Quantum bond vibrations in a C₁₃H₁₁⁻ skeleton with one five-membered ring and one six-membered ring

In a Su–Schrieffer–Heeger model without Coulomb terms, 14 π electrons in all, each of spin ½, move on 13 carbon atoms, bonded along 1–2–3–4–5–6–7–8–9–10–5, 7–13–12–11–8. The one-electron matrix h has −t on each of the 14 bonds, and each t is the coordinate of its own untruncated oscillator, with the potential (t − 1)²/κ and the quantum ω. In units of an unstrained bond's hopping, κ = 0.5 and ω = 0.05. Enclose the ground energy E, counted from the free oscillators' zero-point energy.

Bounds are rounded outwards (lower ones down, upper ones up), and both terms of a bond's energy are rounded so as to lower it. The tables' gaps come from the printed numbers.

At t = 1, det(x + h) = x¹³ − 14x¹¹ + 73x⁹ − 2x⁸ − 179x⁷ + 14x⁶ + 212x⁵ − 30x⁴ − 109x³ + 22x² + 17x − 4. The occupied Hückel levels are −2.363, −1.875, −1.476, −1.215, −0.869, −0.512, −0.250, which before rounding give −17.117. A Lewis structure that doubles 2–3, 4–5, 6–7, 8–11, 9–10, 12–13, at t = 1.5, gives E ≤ −6·2.5 = −15.

At any geometry the electrons' energy is at least −tr|X| + μ, with X = h − μ, and tr|X| ≤ tr(A + XA⁻¹X)/2 for every matrix A > 0. That is quadratic in the t's, so H lies above a set of softened harmonic oscillators. For μ = 0 and a diagonal A, each atom adds −A/2. A bond gains −ct², with c the mean of 1/A on its two atoms, and its ground energy is −c/(1 − κc) + (ω/2)(√(1 − κc) − 1).
A = 2, as in McClelland's bound, gives E ≥ −13·1 − 14(0.6667 + 0.0034) = −22.3814. Better, take A = 1.4 on the one atom with one bond, 1.9 on the nine atoms with two bonds and 2.3 on the three atoms with three bonds:
one bond of type 1–2: c = 165/266, 1 − κc = 367/532, energy −0.8992 − 0.0043
five bonds of type 2–2: c = 10/19, 1 − κc = 14/19, energy −0.7143 − 0.0036
seven bonds of type 2–3: c = 210/437, 1 − κc = 332/437, energy −0.6326 − 0.0033
one bond of type 3–3: c = 10/23, 1 − κc = 18/23, energy −0.5556 − 0.0029
So E ≥ −(1·1.4 + 9·1.9 + 3·2.3)/2 − 1·0.9035 − 5·0.7179 − 7·0.6359 − 1·0.5585 = −22.2028.

From above, relaxing the bonds to t = 1 + κp, with p the bond order, moves the levels to −3.04, −2.43, −1.97, −1.61, −1.15, −0.74, −0.37, at an elastic cost of 2.758. From the unrounded levels, that determinant gives E ≤ −19.855, and mixing in states with one phonon and one electron–hole pair gives E ≤ −19.872 (20 ms). The unrounded levels' HOMO–LUMO gap goes from 0.766 to 1.164. The tables give upper minus lower bound relative to the upper bound's gain over Hückel, here 2.755. The choice A = |X|, with μ at the Fermi level, makes the inequality exact at one geometry. At the relaxed one its diagonal is 1.32, 1.82, 1.70, 1.67, 2.05, 1.63, 2.05, 2.03, 1.72, 1.72, 1.66, 1.78, 1.66. The first two rows are worked above, and each later bound is a separate certificate with a full matrix A.
A | E ≥ | gap
a number | −22.3814 | 91%
by number of bonds | −22.2028 | 85%
|X| with every t ≈ 1.31 | −20.027 | 5.6%
|X| at the relaxed geometry | −19.928 | 2.0%
optimized (60 ms) | −19.927 | 2.0%

At the relaxed geometry the comparison potential touches the true one and is convex, so for classical nuclei that geometry is the global minimum (to 10⁻⁶ in energy). The optimized A leaves frequencies of 0.69, 0.72, 0.73, 0.75, 0.76, 0.77, 0.78, 0.81, 0.82, 0.84, 0.85, 0.86, 0.87, 0.88 times ω. Against the determinant it loses 0.072, 0.52% of that in the potential's minimum and 99.48% in zero-point energy, while the phonon admixture gains 0.017. Uncertified:
bonds | Hückel p | relaxed t | mean t in the lower bound
1–2 | 0.87 | 1.45 | 1.45
2–3 | 0.48 | 1.21 | 1.21
3–4 | 0.79 | 1.42 | 1.42
4–5 | 0.45 | 1.20 | 1.20
5–6 | 0.64 | 1.34 | 1.34
5–10 | 0.53 | 1.26 | 1.26
6–7 | 0.58 | 1.28 | 1.28
7–8 | 0.48 | 1.24 | 1.24
7–13 | 0.56 | 1.28 | 1.28
8–9 | 0.54 | 1.26 | 1.26
8–11 | 0.58 | 1.29 | 1.29
9–10 | 0.74 | 1.38 | 1.38
11–12 | 0.65 | 1.32 | 1.32
12–13 | 0.67 | 1.33 | 1.33

one change | range of relaxed t | E ≥, relaxed A | E ≥, optimized A | E ≤ | gap
ω = 0.03 | as above | −19.899 | −19.899 | −19.865 | 1.2%
ω = 0.3 | as above | −20.289 | −20.276 | −19.947 | 12%
ω = 0.5 | as above | −20.578 | −20.544 | −19.997 | 19%
ω = 1 | as above | −21.300 | −21.181 | −20.097 | 36%
κ = 0.1 | 1.04 to 1.09 | −17.679 | −17.679 | −17.665 | 2.6%
κ = 0.2 | 1.09 to 1.18 | −18.241 | −18.240 | −18.215 | 2.3%
κ = 0.3 | 1.13 to 1.27 | −18.802 | −18.802 | −18.766 | 2.2%
κ = 1.2 | 1.40 to 2.13 | −23.892 | −23.890 | −23.781 | 1.6%
κ = 1.5 | 1.46 to 2.43 | −25.604 | −25.602 | −25.475 | 1.5%